Two electrons on a ring with two barriers

Two electrons (ħ = m = 1) move in the continuum on a ring of circumference 4, with −2 ≤ x ≤ 2, in the potential v(x) = χ[−1.5, −0.5] + 0.5χ[0.5, 1.5], where χ is 1 on its interval and 0 elsewhere. They have the softened Coulomb repulsion w(r) = 2/√(r² + 0.25) along the chord r = (4/π)|sin(πΔx/4)|. E is the lowest singlet without flux. What does a flux Φ of half a quantum do?

Bounds, including those on w and one-electron levels, are rounded outwards (lower ones down, upper ones up). Tabulated gaps come from the printed numbers.

The lowest one-electron levels are:
Φ | orbital | free wavenumber | energy to first order in v | certified at least
0 | 1 | 0 | 0 + 0.375 | 0.336
0 | 2, 3 | ±(1/2)π | 1.234 + 0.375 ± 0.239 | 1.362, 1.848
½ | 1, 2 | ±(1/4)π | 0.308 + 0.375 ± 0.113 | 0.558, 0.735
Dropping w gives E ≥ 2 × 0.336 = 0.672, and w ≥ w(4/π) ≥ 1.462 raises that to 2.134.

A preliminary trial state gives E ≤ 2.75. Bazley's inequality w ≥ P[P(w + c)⁻¹P]⁻¹P − c holds for any projection P and shift c > 0. If P keeps the orbital products with energy under the cutoff 2.75 + c, all others stay at or above 2.75, and a finite matrix gives the bound. For the orbitals (1,1) alone, ⟨w⟩ ≈ 2.295 would become 1/0.24083 − 2 ≈ 2.152 at c = 2. The cutoff 4.75 keeps six singlets and gives 2.743. The final trial state's main configurations in the first eight orbitals have these uncertified weights.
orbitals | energy | in that matrix's lowest state | in the final trial state
(1,1) | 2 × 0.336 = 0.672 | 0.9242 | 0.9222
(2,2) | 2 × 1.362 = 2.724 | 0.0545 | 0.0557
(3,3) | 2 × 1.848 = 3.696 | 0.0168 | 0.0173
(1,3) | 0.336 + 1.848 = 2.184 | 0.0044 | 0.0046
all others | – | 0.0001 | 0.0002

Rayleigh–Ritz gives upper bounds, and gaps are relative to w's effect, 2.07.
c | cutoff | states | lower | upper | gap | time
2 | 4.75 | 6 | 2.7434 | 2.7466 | 0.15% | 50 ms
10 | 12.75 | 17 | 2.74511 | 2.74532 | 0.010% | 40 ms
30 | 32.75 | 46 | 2.745189 | 2.745218 | 0.0014% | 50 ms
At the fixed cutoff 12.75, c = 0.5 gives 2.74457, c = 5 gives 2.74500, c = 10 gives 2.74511 and c = 11 gives only the omitted states' 12.75 − 11 = 1.75. Altogether 2.745189 ≤ E ≤ 2.745218. Even without w, the enclosures of the orbital energies would leave a gap of 1.8×10⁻⁵.

The same method encloses the other states.
state | bound without w | main orbitals and weight | lower | upper | minus E
lowest triplet at Φ = 0 | 1.698 | (1,2), over 99% | 3.381366 | 3.381389 | [0.636148, 0.636200]
lowest singlet at Φ = ½ | 1.116 | (1,1), 63% | 3.189947 | 3.189971 | [0.444729, 0.444782]
lowest triplet at Φ = ½ | 1.293 | (1,2), over 99% | 2.993998 | 2.994023 | [0.248780, 0.248834]
The flux raises the ground state by between 0.248780 and 0.248834. The ground state is a singlet at Φ = 0 and a triplet at Φ = ½.

Other repulsions give:
w | ground state at Φ = 0 | at Φ = ½ | shift
0.2/√(r² + 0.25) | singlet [0.90072, 0.90075] | singlet [1.36100, 1.36102] | [0.46025, 0.46030]
0.5/√(r² + 0.25) | singlet [1.23146, 1.23149] | singlet [1.70529, 1.70531] | [0.47380, 0.47385]
1/√(r² + 0.25) | singlet [1.75943, 1.75946] | triplet [2.14967, 2.14970] | [0.39021, 0.39027]
3/√(r² + 0.25) | singlet [3.66600, 3.66603] | triplet [3.82920, 3.82923] | [0.16317, 0.16323]